Bounds on ground-state correlations in the extended Hubbard model of poly(vinylene ketone)

An infinite chain of C3H2O units is modelled by one π orbital on each of the sites A, B, C (carbon); D (carbonyl oxygen). Each cell's bonds, with the far end's cell offset in brackets, are of three types:
  α: A–B, with t = 2.6
  β: C–D, with t = 2.6
  γ: B–C, C–A(1), with t = 2.2
Coordination numbers are 2 for A and B, 3 for C, and 1 for D.

  H = Σ_bonds [−t T_ij + V q_i q_j] + Σ_sites [(U/2) q_i² + ε q_i],

with T_ij = Σ_σ (c†_iσ c_jσ + h.c.) and q_i = n_i − 1. Here V = 3 and U = 8; ε = 0 on A, B and C; ε = −2.4 on D. Energies are in eV. There is n = 1 electron per site, and e is the ground-state energy per site. What can be proved about ⟨q(A0)²⟩ and ⟨q(D0)⟩ and about other local means, in any ground state averaged over the translations and point symmetries of H? Sites are named by position, so B1 is site B of cell 1.

Bounds and proved ranges are rounded outwards (lower ends down, upper ends up). Percentages and ratios come from the printed numbers.

Averaging also over spin rotations changes none of the means bounded here. The state's expectation values (moments) have the given density, and obey four more kinds of constraint. Minimizing and maximizing a mean over all symmetric moments that do so is a semidefinite program, whose dual certifies the range.

Positivity: ⟨O†O⟩ ≥ 0 for every O on one bond, and for all linear combinations of the following. Operators are taken from windows: those of radius 0 to 2, counted in bonds, around the sites A0 B0 C0 D0 hold 4, 6 and 9 sites. The largest supplies c_i; b_i. That of radius 0 supplies S_i; {n_i, n_i²}; c_i c_i; c†_i c_j; c_i c_j; ñ_i c_j; S_i c_j; c†_i c_j c_j; S_i S_j; c†_i c_j c_k; S_i c_l; ñ_i c_l; S_i b_j. Here a pair i, j is a bond; a triple i, j, k is any three connected sites; l is two bonds from i; ñ_i = n_i − 1; b_iσ = (2n_i,−σ − 1)c_iσ; S is the spin. Adjoints and all spin components are included. Positivity is also imposed for all O on the sites B0 C0 D0, A0 B0 C0 and B0 C0 A1. These involve 849 moments and give e ≥ −2.0910.

Energy: a ground state lies below every trial state. Uncorrelated sites, filled at random so as to minimize just the on-site terms, have energy 0. A Hartree–Fock state in a doubled cell (local spins up to 0.24, hardly any net spin) gives e ≤ −1.7955. Matrix-product states of bond dimension 16 and 40 give e ≤ −2.0324 and −2.0342. So the moments' energy is held below −2.0342.

Stationarity: ⟨[H, O]⟩ = 0 for every number-conserving O. A search among O of low degree gave 21 independent equations with no new moments, raising the bound to −2.0905. Examples follow. We write X_ij = Σ_σ (c†_iσ c_jσ + h.c.)(n_i,−σ − ½).
O = Σ_σ c†_iσ c_jσ − h.c., with i = C0, j = B0, gives after merging equivalent terms
  −4.4⟨q(A0)⟩ + 4.4⟨q(C0)⟩ + 2.6⟨T(A0,C0)⟩ − 5⟨X(B0,C0)⟩ + 5⟨X(C0,B0)⟩ − 2.6⟨T(B0,D0)⟩ − 2.2⟨T(B0,A1)⟩ − 3⟨q(A0) T(B0,C0)⟩ + 3⟨q(D0) T(B0,C0)⟩ + 3⟨q(B0) T(C0,A1)⟩ = 0.
From the best trial state's unrounded means these terms are about 0.09, −0.61, 0.24, 0.12, −0.21, 0.02, −0.04, 0.12, 0.33 and −0.06, which cancel to two decimals. Without stationarity, the moments found at the lowest and highest ⟨q(A0)²⟩ make it −0.15 and 0.02.
O = Σ_σ c†_iσ c_jσ − h.c., with i = D0, j = C0, gives after merging equivalent terms
  −5.2⟨q(C0)⟩ + 5.2⟨q(D0)⟩ + 4.4⟨T(B0,D0)⟩ − 2.4⟨T(C0,D0)⟩ − 5⟨X(C0,D0)⟩ + 5⟨X(D0,C0)⟩ − 6⟨q(B0) T(C0,D0)⟩ = 0.
From the best trial state's unrounded means these terms are about 0.72571, 0.92810, −0.02741, −3.87074, 0.90590, 1.14875 and 0.18972, with sum 0.00003. Without stationarity, the moments found at the lowest and highest ⟨q(A0)²⟩ make it −0.003 and −0.02.

Stability: the state is a ground state of H − μN for some chemical potential μ, so ⟨O†[H − μN, O]⟩ ≥ 0. This is imposed for linear combinations of one-site operators from the window of radius 0. Since μ is unknown, they have to conserve N. For Hermitian O it is the sum rule ⟨[O, [H, O]]⟩ ≥ 0:
  O = q(A1) gives 2.6⟨T(A1,B1)⟩ + 2.2⟨T(C0,A1)⟩ ≥ 0.

The table has the proved ranges as constraints are added, and then as some are weakened again.
constraints | ⟨q(A0)²⟩ | ⟨q(D0)⟩ | seconds
single bonds and energy | 0.032 to 0.927 | −0.673 to 0.880 | 0.3
positivity and energy | 0.230 to 0.481 | −0.013 to 0.361 | 10
+ stationarity | 0.294 to 0.421 | 0.099 to 0.240 | 10
+ stability | 0.294 to 0.421 | 0.099 to 0.240 | 10
all four, with the mean-field ceiling −1.7955 | 0.215 to 0.536 | −0.005 to 0.337 | 10
no energy ceiling | 0.000 to 1.000 | −0.887 to 0.894 | 9
no energy ceiling and no stability | 0.000 to 1.000 | −0.987 to 0.968 | 9
For ⟨q(A0)²⟩, stationarity narrows the range by 49%. With no ceiling it is 7.9 times as wide. For ⟨q(D0)⟩, stationarity narrows the range by 62%. With no ceiling it is 13 times as wide, and there stability cuts 8.9% of the range.

With all constraints, and P_ij = c†_i↑ c†_i↓ c_j↓ c_j↑ + h.c., the proved ranges are these, beside uncertified values.
mean | bonds apart | proved range | best trial state | mean field
⟨q(D0)⟩ | 0 | 0.099 to 0.240 | 0.178 | 0.189
⟨q(A0)⟩ | 0 | −0.060 to 0.010 | −0.019 | −0.023
⟨q(C0)⟩ | 0 | −0.176 to −0.067 | −0.140 | −0.144
⟨q(A0)²⟩ | 0 | 0.294 to 0.421 | 0.333 | 0.420
⟨q(D0)²⟩ | 0 | 0.227 to 0.419 | 0.335 | 0.401
⟨q(C0)²⟩ | 0 | 0.341 to 0.459 | 0.385 | 0.465
⟨T(C0,D0)⟩ | 1 | 1.196 to 1.699 | 1.613 | 1.530
⟨T(B0,C0)⟩ | 1 | 0.500 to 0.912 | 0.611 | 0.722
⟨T(A0,B0)⟩ | 1 | 1.373 to 1.732 | 1.644 | 1.582
⟨S(A0)·S(B0)⟩ | 1 | −0.462 to −0.295 | −0.428 | −0.275
⟨S(B0)·S(C0)⟩ | 1 | −0.205 to 0.000 | −0.066 | −0.079
⟨S(C0)·S(D0)⟩ | 1 | −0.432 to −0.241 | −0.399 | −0.255
⟨q(B0) q(C0)⟩ | 1 | −0.223 to −0.049 | −0.079 | −0.062
⟨q(A0) q(B0)⟩ | 1 | −0.347 to −0.204 | −0.258 | −0.312
⟨q(C0) q(D0)⟩ | 1 | −0.351 to −0.189 | −0.282 | −0.325
⟨P(A0,B0)⟩ | 1 | 0.166 to 0.272 | 0.240 | 0.313

The sign of the spin correlation is antiferromagnetic for ⟨S(A0)·S(B0)⟩ and ⟨S(C0)·S(D0)⟩, and left open for ⟨S(B0)·S(C0)⟩. The ranges prove, for instance, ⟨q(D0)⟩ > ⟨q(A0)⟩, ⟨q(D0)⟩ > ⟨q(C0)⟩, ⟨q(A0)⟩ > ⟨q(C0)⟩ and ⟨T(C0,D0)⟩ > ⟨T(B0,C0)⟩. They exclude the mean-field value of ⟨q(C0)²⟩, ⟨S(A0)·S(B0)⟩ and ⟨P(A0,B0)⟩. The energy itself is known to 2.8% of the 2.0342 gained over the uncorrelated sites: −2.0905 ≤ e ≤ −2.0342 eV.